The mixture A₂B in a one-dimensional trap, with Gaussian forces

Two bosons A of mass 1 and one particle B of mass 6 move in ℝ, each with p²/2m + ½mx² (ħ = ω = 1). A pair at distance r has V = 0.5 exp(−r²) for AA and V = −2 exp(−r²) for AB. E is the ground-state energy.

Bounds, including those on the pairs' levels, are rounded outwards (lower ones down, upper ones up). The gap and percentages come from the printed numbers.

The total mass is 2 + 6 = 8. Post's identity makes H − 1/2 a sum of pair terms ½wp² + ½kr² + V, with k = mm′/8 and w = (m + m′)²/(8mm′). Bazley's projection certifies their levels.
pair | number | k | w | √(wk) | first order | level ≥
AA | 1 | 1/8 | 1/2 | 0.2500 | 0.1250 + 0.2887 | 0.3589
AB | 2 | 3/4 | 49/48 | 0.8750 | 0.4375 − 1.3587 | −1.0474
So E ≥ 0.5 + 0.3589 − 2 × 1.0474 = −1.2359.

The internal kinetic energy of A₂ can be reshared, since any normalized mix of pᵢ − P/N, pⱼ − P′/N′ and two species' relative momentum is conjugate to r, with P and P′ their total momenta. A share s from N bosons of total mass M gives like pairs w = 4s/M, and n unlike pairs √w = Σ√(s(N − 1)²/Mn) + √((M + M′)²/8MM′n). A gives 0.09 (was 1/4) to AA and 0.91 (was 3/4) to AB (0.16 s to optimize).
pair | w, rounded down | √(wk) | first order | level ≥
AA | 0.09 × 2 ≥ 0.18000 | 0.1500 | 0.0750 + 0.3371 | 0.3166
AB | [√(0.91 × 1/4) + √(1/3)]² ≥ 1.1115 | 0.9130 | 0.4565 − 1.3431 | −1.0118
Now E ≥ 0.5 + 0.3166 − 2 × 1.0118 = −1.2070.

From above take exp(−½Σar²), with a = 0.057 for AA and 1.4 for AB. A pair has ⟨r²⟩ = (1/2)R and ⟨exp(−r²)⟩ = (1 + R)^(−1/2), where R is its resistance in a network of conductances a. Modes within A have stiffness 2 × 0.057 + 1 × 1.4 = 1.514. Energies are rounded up.
pair | R | (1/4)a(1/m + 1/m′) | (1/4)kR | ⟨V⟩ | all such pairs
AA | 2/1.514 ≈ 1.321 | 0.0285 | 0.0413 | 0.3282 | 0.3980
AB | (1/2)/1.514 + 1/2.800 ≈ 0.6874 | 0.4084 | 0.1289 | −1.5396 | −2.0046
With the centre of mass, E ≤ −1.1066.

So −1.2070 ≤ E ≤ −1.1066. The gap 0.1004 is 2.9% of the trial state's Σ|⟨V⟩| = 3.41, and resharing closed 22% of Post's. Gaussians of the unrounded widths overshoot the reshared levels by totals of 0.0870 for AA and 0.0107 for AB, leaving 0.0027 for the trial state's extra kinetic energy and rounding. Attraction wins, as E is below the free 1.5. Without the trap this state has internal energy −1.905 or less, so some of the atoms bind by themselves.

Changing only AB gives:
V for AB | A's share to AB | Post | reshared | upper
2 exp(−r²) | 0.74 | 3.968 | 3.968 | 4.160
−exp(−r²) | 0.88 | 0.301 | 0.315 | 0.390
−4 exp(−r²) | 0.933 | −4.493 | −4.433 | −4.296